A particle in a polyomino of 18 squares

· · A · · ·
· B C D · ·
· E F G · ·
H I J K L M
N O P Q · ·
R · · · · ·

A to R are unit squares. Bound the lowest eigenvalue λ of the continuum −∇² in the lettered region, with ψ = 0 on its walls. Then bound the probabilities of some well-occupied squares.

Bounds, including those on probabilities, are rounded outwards (lower ones down, upper ones up). Gaps and the probabilities' ranges come from the printed bounds.

Enlarging the region lowers λ, so the enclosing 6×6 box gives λ ≥ π²(1/36 + 1/36) ≥ 0.5483. Rounding it into a disc of the same area 18 also lowers it (Faber–Krahn), so λ ≥ 2.4048²π/18 ≥ 1.009. Along a wall-to-wall chord of length ℓ, the kinetic energy is at least π²/ℓ² per unit probability. Summed over the axis-parallel chords through a point, 1/ℓ² is 1/36 + 1/25 = 61/900 in J; 1/36 + 1/16 = 13/144 in I and K; 1/25 + 1/16 = 41/400 in P; 1/16 + 1/16 = 1/8 in O and Q; 1/36 + 1/9 = 5/36 in H; 1/25 + 1/9 = 34/225 in C and F; and no less in A, B, D, E, G, L, M, N and R. So λ ≥ 61π²/900 ≥ 0.6689.

The inscribed 3×4 rectangle BCDEFGIJKOPQ gives λ ≤ 25π²/144 ≤ 1.714. A better trial state mixes the normalized ground states of two rectangles, each extended by zero: u₁ on BCDEFGIJKOPQ (3×4, level 1.714) and u₂ on HIJKNOPQ (4×2, level 3.085). Where they overlap, (∫uᵢuⱼ, ∫∇uᵢ·∇uⱼ) is (0.534, 0.660) for u₁u₂. These are rounded to the safe side, and ψ = 5u₁ + u₂ has ∫ψ² ≥ 31.34 and ∫|∇ψ|² ≤ 52.535, so λ ≤ 1.677.

Hersch's method gives each shared edge its own number p, and adds p∫ψ² over that edge to the energy on one side and −p∫ψ² on the other, which changes nothing in total. Each square then separates into intervals with these Robin coefficients at their ends (∞ at walls), and λ is at least the lowest square's level. The table gives each interval's two coefficients and its ground state, with rounded constants and coordinates measured within the square, and adds up the exact levels, each rounded down.

square | x ends: ground state | y ends: ground state | level ≥
A | (∞, ∞): sin(πx) | (−2.92, ∞): sinh(2.90(1−y)) | 9.869 − 8.425 = 1.444
B | (∞, −0.81): sin(0.741x) | (−0.68, ∞): sin(0.949(1−y)) | 0.548 + 0.900 = 1.448
C | (0.81, 0.82): cos(1.20x − 0.60) | (−0.74, 2.92): sin(0.105(1−y) + 0.036) | 1.430 + 0.011 = 1.441
D | (−0.82, ∞): sin(0.722(1−x)) | (−0.67, ∞): sin(0.963(1−y)) | 0.520 + 0.927 = 1.447
E | (∞, −0.46): sin(1.21x) | (−0.41, 0.68): sinh(0.0899(1−y) + 0.13) | 1.455 − 0.009 = 1.446
F | (0.46, 0.56): cos(0.968x − 0.44) | (−0.07, 0.74): cos(0.709y + 0.098) | 0.937 + 0.502 = 1.439
G | (−0.56, ∞): sin(1.10(1−x)) | (−0.24, 0.67): cos(0.485y + 0.46) | 1.209 + 0.234 = 1.443
H | (∞, −1.58): sinh(1.40x) | (0.52, ∞): sin(1.85(1−y)) | −1.956 + 3.405 = 1.449
I | (1.58, −0.31): sin(0.736x + 0.44) | (0.57, 0.41): cos(0.949y − 0.54) | 0.542 + 0.900 = 1.442
J | (0.31, 0.54): cos(0.885x − 0.34) | (0.72, 0.07): cos(0.812y − 0.73) | 0.783 + 0.658 = 1.441
K | (−0.54, 2.9): sin(0.662(1−x) + 0.22) | (0.97, 0.24): cos(1.00y − 0.77) | 0.438 + 1.006 = 1.444
L | (−2.9, 2.92): sinh(2.90(1−x) + 2.8) | (∞, ∞): sin(πy) | −8.410 + 9.869 = 1.459
M | (−2.92, ∞): sinh(2.90(1−x)) | (∞, ∞): sin(πy) | −8.425 + 9.869 = 1.444
N | (∞, −0.65): sin(0.990x) | (2.92, −0.52): sin(0.695y + 0.23) | 0.979 + 0.482 = 1.461
O | (0.65, −0.21): cos(0.514x − 0.90) | (∞, −0.57): sin(1.09y) | 0.264 + 1.184 = 1.448
P | (0.21, 0.5): cos(0.808x − 0.25) | (∞, −0.72): sin(0.891y) | 0.653 + 0.794 = 1.447
Q | (−0.5, ∞): sin(1.17(1−x)) | (∞, −0.97): sin(0.299y) | 1.358 + 0.089 = 1.447
R | (∞, ∞): sin(πx) | (∞, −2.92): sinh(2.90y) | 9.869 − 8.425 = 1.444

Hence λ ≥ 1.439, set by F. Subdividing tightens this. Each row below uses the optimal p on its grid for the lower bound, and Rayleigh–Ritz with piecewise biquadratic functions for the upper one. Graded parts grow as 1:3:5:… from both ends.

parts per side | numbers p | functions | lower | upper | gap/upper | time
1 | 24 | 49 | 1.443 | 1.525 | 5.4% | 8 ms
2 equal | 120 | 241 | 1.468 | 1.515 | 3.1% | 20 ms
4 equal | 528 | 1057 | 1.488 | 1.512 | 1.6% | 50 ms
8 equal | 2208 | 4417 | 1.4996 | 1.5095 | 0.66% | 0.2 s
8 graded | 2208 | 4417 | 1.5037 | 1.5087 | 0.33% | 0.3 s
16 graded | 9024 | 18049 | 1.5070 | 1.5085 | 0.099% | 1.1 s

The certificate's 1.439 closes 86% of the gap between Faber–Krahn's 1.009 and the upper bound 1.5085.

Add a potential ±v where the ground state has probability P. As a trial state it gives λ(±v) ≤ λ ± vP, so with λ ≤ 1.5085, Hersch's lower bounds on λ(+v) and λ(−v) confine P.

place | v | λ(+v) ≥ | λ(−v) ≥ | proved range of P | best trial state
J | 0.2 | 1.5518 | 1.4585 | 21.6% to 25.0% | 23.3%
F | 0.2 | 1.5467 | 1.4633 | 19.1% to 22.6% | 20.9%
I | 0.2 | 1.5293 | 1.4813 | 10.4% to 13.6% | 12.0%
K | 0.5 | 1.5446 | 1.4614 | 7.2% to 9.5% | 8.3%